From D towards DQG, one inequality at a time: triplet GaP at 3.8 Å, (6e, 7o)

The bond is stretched from 2.23 to 3.8 Å. H is the Coulomb Hamiltonian of 6 electrons in the 7 natural orbitals of a ³A₂ CASSCF/def2-SVP solution, with 20 inner orbitals (11 a₁, 1 a₂, 4 b₁, 4 b₂) kept full. This finite model is defined by its integrals in double precision, and its lower bounds say nothing about the continuum.

Orbitals (C2v labels; main atomic weights):
1 (a₁): Ga 4sσ
2 (a₁): σ; P 3p 59%, Ga 4p 41%
3 (b₁), 4 (b₂): P 3pπ
5 (a₁): σ*; Ga 4p 58%, P 3p 40%
6 (b₁), 7 (b₂): Ga 4pπ

The determinant Φ with occupations |2211000⟩ and unpaired spins up lies at −2263.5234 hartree. E is H's lowest triplet eigenvalue, in millihartree (mEh) from there, and −E will be called the correlation energy. Starting from the D lower bound, how much does each short violated inequality of type Q or G buy?

Energy bounds are rounded outwards (lower ones down, upper ones up). The gaps and percentages that follow come from the printed numbers.

⟨H⟩ is linear in the one- and two-electron density matrices (the moments), so its minimum under conditions that every state obeys is a lower bound, here certified in interval arithmetic. The minimizing moments are called the optimum. With annihilators a, occupations n = a†a and their total N, ⟨B†B⟩ ≥ 0 for any linear combination B of monomials aa (D), a†a† (Q) or a†a (G). With S_z = S = 1, the sum rules are ⟨X(N↑ − 4)⟩ = ⟨X(N↓ − 2)⟩ = ⟨XS₊⟩ = 0 for X = 1 or a†a.

Full CI (148 ³A₂ functions) gives a state Ψ with the leading weights |2211000⟩ 0.696, |2111100⟩ 0.141, |2011200⟩ 0.123, |0211020⟩ 0.012, |0211002⟩ 0.012, |0111120⟩ 0.0025 and occupations 1.926, 1.593, 1.000, 1.000, 0.405, 0.038, 0.038. Ψ proves E ≤ −77.98 and is numerically exact, so a lower bound's gap to that is its own slack. D gives E ≥ −1530.0, a gap of 1862% of the correlation energy, and DQG gives E ≥ −82.13 (5.3%, in 0.6 s). Each step below finds a few monomials that expose a violation in the last optimum, imposes the condition on all their combinations (a small block of its matrix), and minimizes again. Progress is given as a share of the way from D to DQG. Moments are uncertified, and those of the D optimum include the occupations 2.922, 0.070, 1.494, 1.501, 0.008, 0.002, 0.002.

Step 1. The optimum violates G on orbitals 1 [Ga 4sσ] and 4 [P 3pπ]. For B = a†₁↑a₄↑, B†B = (1−n₁↑)n₄↑ = n₄↑ − n₁↑n₄↑ has the mean 0.036 in Ψ, but −1.927 in that optimum. Then E ≥ −1530.0, with no visible gain.

Step 2. The optimum violates G on orbitals 1 [Ga 4sσ] and 3 [P 3pπ]. For B = a†₃↑a₁↑, B†B = n₁↑(1−n₃↑) = n₁↑ − n₁↑n₃↑ has the mean 0.036 in Ψ, but −3.895 in that optimum. Then E ≥ −1522.8, up by 7.2, and 0.5% of the way.

Step 3. The optimum violates G on orbitals 1 [Ga 4sσ] and 3 [P 3pπ]. For B = a†₁↑a₃↓, B†B = (1−n₁↑)n₃↓ = n₃↓ − n₁↑n₃↓ has the mean 0.001 in Ψ, but −2.819 in that optimum. Then E ≥ −1518.5, up by 4.3, and 0.8% of the way.

Step 4. The optimum violates Q on orbital 1 [Ga 4sσ]. For B = a†₁↑a†₁↓, B†B = (1−n₁↑)(1−n₁↓) = 1 − n₁↑ − n₁↓ + n₁↑n₁↓ has the mean 0.035 in Ψ, but −1.797 in that optimum. Then E ≥ −1083.6, up by 434.9, and 31% of the way.

Step 5. The optimum violates G on orbitals 1 [Ga 4sσ] and 2 [σ]. For B = a†₂↑a₁↑, B†B = n₁↑(1−n₂↑) = n₁↑ − n₁↑n₂↑ has the mean 0.160 in Ψ, but −1.073 in that optimum. Then E ≥ −1078.8, up by 4.8, and 31% of the way.

Step 6. The optimum violates G on orbitals 4 [P 3pπ] and 7 [Ga 4pπ]. For B = a†₄↑a₇↓, B†B = (1−n₄↑)n₇↓ = n₇↓ − n₄↑n₇↓ has the mean 0.001 in Ψ, but −0.747 in that optimum. Then E ≥ −1077.5, up by 1.3, and 31% of the way.

Step 7. The optimum violates G on orbitals 3 [P 3pπ] and 6 [Ga 4pπ]. For B = a†₆↑a₃↓, B†B = n₃↓(1−n₆↑) = n₃↓ − n₃↓n₆↑ has the mean 0.036 in Ψ, but −0.621 in that optimum. Then E ≥ −1076.1, up by 1.4, and 31% of the way.

Step 8. The optimum violates G on orbitals 1 [Ga 4sσ], 2 [σ], 4 [P 3pπ] and 7 [Ga 4pπ]. Take B₁ = a†₇↑a₂↑ and B₂ = a†₁↑a₄↑.
rounded mean of | Ψ | after step 7
B₁†B₁ = n₂↑(1−n₇↑) = n₂↑ − n₂↑n₇↑ | 0.819 | 0.251
B₂†B₂ = (1−n₁↑)n₄↑ = n₄↑ − n₁↑n₄↑ | 0.036 | 0.000
B₁†B₂ = a†₂↑a₇↑a†₁↑a₄↑ = a†₁↑a†₂↑a₇↑a₄↑ | 0.000 | −0.875
In the last column B₂ has a mean square of about zero, which by Cauchy–Schwarz leaves no room for such a cross term. For B = B₁ + B₂, ⟨B†B⟩ = 0.251 + 0.000 − 2×0.875 = −1.499, against 0.855 in Ψ. Then E ≥ −1073.9, up by 2.2, and 32% of the way.

Step 9. The optimum violates G on orbitals 3, 4 [P 3pπ] and 6, 7 [Ga 4pπ]. Take B₁ = a†₄↑a₇↓ and B₂ = a†₃↑a₆↓.
rounded mean of | Ψ | after step 8
B₁†B₁ = (1−n₄↑)n₇↓ = n₇↓ − n₄↑n₇↓ | 0.001 | 0.000
B₂†B₂ = (1−n₃↑)n₆↓ = n₆↓ − n₃↑n₆↓ | 0.001 | −0.167
B₁†B₂ = a†₇↓a₄↑a†₃↑a₆↓ = −a†₃↑a†₇↓a₆↓a₄↑ | 0.000 | 0.514
The last column's −0.167 for B₂ is already impossible, and the cross term makes it worse. For B = B₁ − B₂, ⟨B†B⟩ = 0.000 − 0.167 − 2×0.514 = −1.195, against 0.002 in Ψ. Then E ≥ −1073.5, up by 0.4, and 32% of the way.

Step 10. The optimum violates G on orbitals 1 [Ga 4sσ] and 2 [σ]. For B = a†₁↑a₂↓, B†B = (1−n₁↑)n₂↓ = n₂↓ − n₁↑n₂↓ has the mean 0.027 in Ψ, but −0.470 in that optimum. Then E ≥ −1070.5, up by 3.0, and 32% of the way.

Some later steps, taken in the same way:
step | type | the block's lowest eigenvalue | E ≥ | of the way | gap over −E
15 | Q | −0.52 | −1053.6 | 33% | 1251%
20 | G | −0.46 | −1048.6 | 33% | 1245%
30 | G | −0.53 | −942.4 | 41% | 1109%
40 | G | −0.47 | −731.4 | 55% | 838%

At step 10, withdrawing the block of step 1, 2, 3, 4, 5, 6, 7, 8, 9 or 10 would cost under 0.1, 0.5, under 0.1, 415.2, 3.9, under 0.1, 0.4, 1.9, 0.4 or 3.0 mEh. After step 40, the whole matrices still have an eigenvalue of −0.48 in Q and −1.8 in G.